The critical coupling of a well with an algebraic tail in four dimensions

(a) A particle in four dimensions has H = p² − λv, with ħ = 1, v = y³(1 − y) and y = 1/(1 + r²). Enclose the coupling λ₁ above which it has a negative level with angular momentum ℓ = 1.
(b) As in (a), with ℓ = 2.
(c) As in (a), with ℓ = 3.

Bounds are rounded outwards (lower ones down, upper ones up). Gaps and percentages come from the rounded numbers as printed.

(a) Writing ψ = rYf(r), with Y a spherical harmonic, makes f a radial function in 6 dimensions, with ∇²f = f″ + 5f′/r and weight r⁵. Below, f, g, h and both sides of the rule for −∇² carry an unwritten factor y², which gives the zero-energy decay. Let G invert f ↦ −∇²f; here −∇² takes yⁿ to (4n + 8)[(n + 3)yⁿ⁺² − nyⁿ⁺¹]. Then 1/λ₁ is the top eigenvalue of the positive Birman–Schwinger operator K = Gv. The trace of K is ∫rv dr/4 = 1/48, so λ₁ ≥ 48.

For f > 0 and g = Kf, −∇²g = vf, so Barta's inequality and the Rayleigh quotient of g give inf f/g ≤ λ₁ ≤ ∫vfg/∫vg². Integrals use ∫yⁿ⁺¹/∫yⁿ = (n + 1)/(n + 4) with that factor squared and the weight, in units of ∫y².

With f = 1, vf = y³ − y⁴ and g = (1/160)h, where h = 1 + 2y − 2y².
  (1 + 2y − 2y²)(f/g − 320/3) = 160/3 − 640y/3 + 640y²/3 = (640/3)(y − 1/2)² ≥ 0
  ∫vfh = 1/2 + 2/7 − 5/7 + 5/21 = 13/42
  ∫vh² = 1/2 + 6/7 − 5/7 − 20/21 + 1 − 8/33 = 69/154
So λ₁ ≥ 320/3 > 106.666 and λ₁ ≤ 160·(13/42)/(69/154) = 22880/207 < 110.532.

With f = 1 + 2y − 2y², vf = y³ + y⁴ − 4y⁵ + 2y⁶ and g = (1/3360)h, where h = 29 + 58y − 18y² − 80y³ + 40y⁴.
  (29 + 58y − 18y² − 80y³ + 40y⁴)(f/g − 219/2) = 369/2 + 369y − 4749y² + 8760y³ − 4380y⁴ = (y − 1/2)²[4380y(1 − y) + 726] + 3 ≥ 0
  ∫vfh = 29/2 + 174/7 − 95/7 − 680/21 + 37/3 + 216/11 − 160/11 + 400/143 = 81839/6006
  ∫vh² = 841/2 + 5046/7 − 1305/7 − 7540/7 + 23/3 + 28312/33 − 1280/11 − 56800/143 + 20000/91 − 3200/91 = 2489131/6006
So λ₁ ≥ 219/2 = 109.5 and λ₁ ≤ 3360·(81839/6006)/(2489131/6006) < 110.472.

So 109.500 ≤ λ₁ ≤ 110.472, a gap of 0.88% of λ₁ itself. Numerically (uncertified) λ₁ ≈ 110.4691. On the same scale the lower bounds 48.000, 106.666 and 109.500 miss it by 57%, 3.4% and 0.88%, and the upper bounds 110.532 and 110.472 by 0.057% and 0.0026%.

(b) Writing ψ = r²Yf(r), with Y a spherical harmonic, makes f a radial function in 8 dimensions, with ∇²f = f″ + 7f′/r and weight r⁷. Below, f, g, h and both sides of the rule for −∇² carry an unwritten factor y³, which gives the zero-energy decay. Let G invert f ↦ −∇²f; here −∇² takes yⁿ to (4n + 12)[(n + 4)yⁿ⁺² − nyⁿ⁺¹]. The trace of K is ∫rv dr/6 = 1/72, so λ₁ ≥ 72.

Integrals use ∫yⁿ⁺¹/∫yⁿ = (n + 2)/(n + 6) with that factor squared and the weight, in units of ∫y².

With f = 1, vf = y³ − y⁴ and g = (1/360)h, where h = 1 + 3y − 3y².
  (1 + 3y − 3y²)(f/g − 1440/7) = 1080/7 − 4320y/7 + 4320y²/7 = (4320/7)(y − 1/2)² ≥ 0
  ∫vfh = 1/2 + 5/9 − 1 + 7/22 = 37/99
  ∫vh² = 1/2 + 25/18 − 1/2 − 49/22 + 21/11 − 63/143 = 811/1287
So λ₁ ≥ 1440/7 > 205.714 and λ₁ ≤ 360·(37/99)/(811/1287) = 173160/811 < 213.515.

With f = 1 + 3y − 3y², vf = y³ + 2y⁴ − 6y⁵ + 3y⁶ and g = (1/10080)h, where h = 43 + 129y + 6y² − 270y³ + 135y⁴.
  (43 + 129y + 6y² − 270y³ + 135y⁴)(f/g − 632/3) = 3064/3 + 3064y − 31504y² + 56880y³ − 28440y⁴ = (y − 1/2)²[28440y(1 − y) + 4046] + 59/6 ≥ 0
  ∫vfh = 43/2 + 1075/18 + 1 − 2107/22 − 42/11 + 13356/143 − 8100/143 + 135/13 = 76631/2574
  ∫vh² = 1849/2 + 46225/18 + 2021/2 − 90601/22 − 28266/11 + 627228/143 + 214650/143 − 3780 + 91125/52 − 18225/68 = 30780248/21879
So λ₁ ≥ 632/3 > 210.666 and λ₁ ≤ 10080·(76631/2574)/(30780248/21879) < 213.311.

So 210.666 ≤ λ₁ ≤ 213.311, a gap of 1.2% of λ₁ itself. Numerically (uncertified) λ₁ ≈ 213.2903. On the same scale the lower bounds 72.000, 205.714 and 210.666 miss it by 66%, 3.6% and 1.2%, and the upper bounds 213.515 and 213.311 by 0.11% and 0.0097%.

(c) Writing ψ = r³Yf(r), with Y a spherical harmonic, makes f a radial function in 10 dimensions, with ∇²f = f″ + 9f′/r and weight r⁹. Below, f, g, h and both sides of the rule for −∇² carry an unwritten factor y⁴, which gives the zero-energy decay. Let G invert f ↦ −∇²f; here −∇² takes yⁿ to (4n + 16)[(n + 5)yⁿ⁺² − nyⁿ⁺¹]. The trace of K is ∫rv dr/8 = 1/96, so λ₁ ≥ 96.

Integrals use ∫yⁿ⁺¹/∫yⁿ = (n + 3)/(n + 8) with that factor squared and the weight, in units of ∫y².

With f = 1, vf = y³ − y⁴ and g = (1/672)h, where h = 1 + 4y − 4y².
  (1 + 4y − 4y²)(f/g − 336) = 336 − 1344y + 1344y² = 1344(y − 1/2)² ≥ 0
  ∫vfh = 1/2 + 9/11 − 14/11 + 56/143 = 125/286
  ∫vh² = 1/2 + 21/11 − 560/143 + 432/143 − 96/143 = 241/286
So λ₁ ≥ 336 and λ₁ ≤ 672·(125/286)/(241/286) = 84000/241 < 348.55.

With f = 1 + 4y − 4y², vf = y³ + 3y⁴ − 8y⁵ + 4y⁶ and g = (1/2016)h, where h = 5 + 20y + 8y² − 56y³ + 28y⁴.
  (5 + 20y + 8y² − 56y³ + 28y⁴)(f/g − 343) = 301 + 1204y − 10808y² + 19208y³ − 9604y⁴ = (y − 1/2)²[9604y(1 − y) + 1197] + 7/4 ≥ 0
  ∫vfh = 5/2 + 105/11 + 49/11 − 2408/143 − 1116/143 + 3384/143 − 168/13 + 504/221 = 23719/4862
  ∫vh² = 25/2 + 525/11 + 490/11 − 10080/143 − 14904/143 + 12720/143 + 1260/13 − 30240/221 + 980/17 − 2744/323 = 2609927/92378
So λ₁ ≥ 343 and λ₁ ≤ 2016·(23719/4862)/(2609927/92378) < 348.11.

So 343.00 ≤ λ₁ ≤ 348.11, a gap of 1.5% of λ₁ itself. Numerically (uncertified) λ₁ ≈ 348.036. On the same scale the lower bounds 96.00, 336.00 and 343.00 miss it by 72%, 3.5% and 1.4%, and the upper bounds 348.55 and 348.11 by 0.15% and 0.021%.